Grand potential of free fermions on the hexagonal close-packed lattice with two types of bond at T = 1

The infinite hexagonal close-packed lattice has sites A and B in each cell (r₁,r₂,r₃). With a bare letter meaning cell 0, the bonds of type 1 are the translates of A–B, A–B(1,0,0), A–B(0,1,0), A–B(0,0,−1), A–B(1,0,−1) and A–B(0,1,−1); those of type 2 are the translates of A–A(1,0,0), A–A(0,1,0), A–A(1,−1,0), B–B(1,0,0), B–B(0,1,0) and B–B(1,−1,0). Spinless fermions hop with the one-particle matrix h, whose elements are −2 on type 1 and −1 on type 2, at zero chemical potential. With Boltzmann's constant 1, bound W = −T ln 2 − Ω, where Ω is the grand potential per site.

Bounds are rounded outwards (lower ones down, upper ones up), and the gaps between them come from the printed numbers.

Over h's eigenvalues ε, Ω = ⟨ε⟩/2 − T⟨ln 2cosh(ε/2T)⟩. So W is the mean of g(x) = ln cosh((1/2)√x) over the spectrum of x = h². As a sum of T ln(1 + x/ν²) over Matsubara frequencies ν, g has derivatives of alternating sign. The largest absolute row sum of h is 18, so x ≤ 324.

Summing the squares in a row of hᵏ gives the diagonal of h²ᵏ.
h²: 6×2² + 6×1² = 30; h⁴: 30² + 2×12² + 6×10² + 12×8² + 24×4² + 6×2² + 6×1² = 2970.

For k = 0, 1, …, the moments mₖ = ⟨xᵏ⟩ begin 1, 30, 2970, 507720, 108152730, 25455899700, 6348197283120. The means of (324 − x)xᵏ begin 294, 6750, 454560, 56348550, 9585584820, 1899514219680.

A Gauss, Radau or Lobatto rule replaces the spectrum by a few weighted nodes with the same moments up to order K, fixing none, one or both ends of x's range as nodes. The others are the roots of a polynomial that is orthogonal under the weight which vanishes at those ends. The rule integrates a Hermite interpolant of g, whose remainder has one sign, so rules with a node at 0 give lower bounds and the others upper bounds.
K = 1: Lobatto gives (49/54) g(0) + (5/54) g(324), so W ≥ 0.769.
   Gauss gives g(30), so W ≤ 2.050.
K = 2: Radau gives (23/33) g(0) + (10/33) g(99), so W ≥ 1.297.
   Radau gives 0.9766 g(1125/49) + (115/4917) g(324) ≈ 1.6709 + 0.1943, so W ≤ 1.866.
K = 3: Lobatto gives 0.5980 g(0) + 0.39054 g(67.342) + 0.01142 g(324) ≈ 0 + 1.3318 + 0.0949, so W ≥ 1.426.
   Gauss, from the roots of 69x² − 13954x + 213690, gives 0.9212 g(16.69) + 0.07882 g(185.5) ≈ 1.259 + 0.482, so W ≤ 1.741.
K = 4: Radau, from the roots of 7123x² − 1929615x + 70482233, gives 0.4788 g(0) + 0.48136 g(43.517) + 0.03981 g(227.4) ≈ 0 + 1.2547 + 0.2726, so W ≥ 1.527.
   Radau, from the roots of 489323x² − 74989965x + 965155105, gives 0.88226 g(14.183) + 0.1117 g(139.1) + 0.006019 g(324) ≈ 1.0700 + 0.5813 + 0.0500, so W ≤ 1.702.

Gaps are relative to the last row's midpoint, W ≈ 1.61, and some odd K are skipped.
K | W ≥ | W ≤ | gap/W
5 | 1.559 | 1.665 | 6.6%
6 | 1.581 | 1.647 | 4.1%
7 | 1.590 | 1.632 | 2.6%
8 | 1.597 | 1.625 | 1.7%
10 | 1.605 | 1.617 | 0.75%
12 | 1.6088 | 1.6136 | 0.30%
14 | 1.6101 | 1.6123 | 0.14%
These rules and 14 exact moments took 0.4 s. The high-temperature series begins 15/4 − 495/32 + 4231/24 − 2918407/1024 ≈ −2685, with growing terms. Over a range of T, K = 8 gives:
T | W ≥ | W ≤
4 | 0.785835 | 0.785842
2 | 1.2167 | 1.2182
1 | 1.597 | 1.625
1/2 | 1.829 | 1.922
1/4 | 1.947 | 2.093

Now reverse the hopping's sign on the B–B(0,1,0) bonds.
At A, h²: 6×2² + 6×1² = 30; h⁴: 30² + 2×12² + 6×10² + 4×8² + 28×4² + 6×2² + 6×1² = 2522.
At B, h²: 6×2² + 6×1² = 30; h⁴: 30² + 2×12² + 2×10² + 4×8² + 4×6² + 28×4² + 6×2² + 6×1² = 2266.
The moments become 1, 30, 2394, 307848, 50514330, 9392446900, …, first differing at m₂. With the same K for both models, it takes K = 6 to prove that this lowers Ω, by W ≥ 1.6477 against the old bound to more digits, W ≤ 1.6469.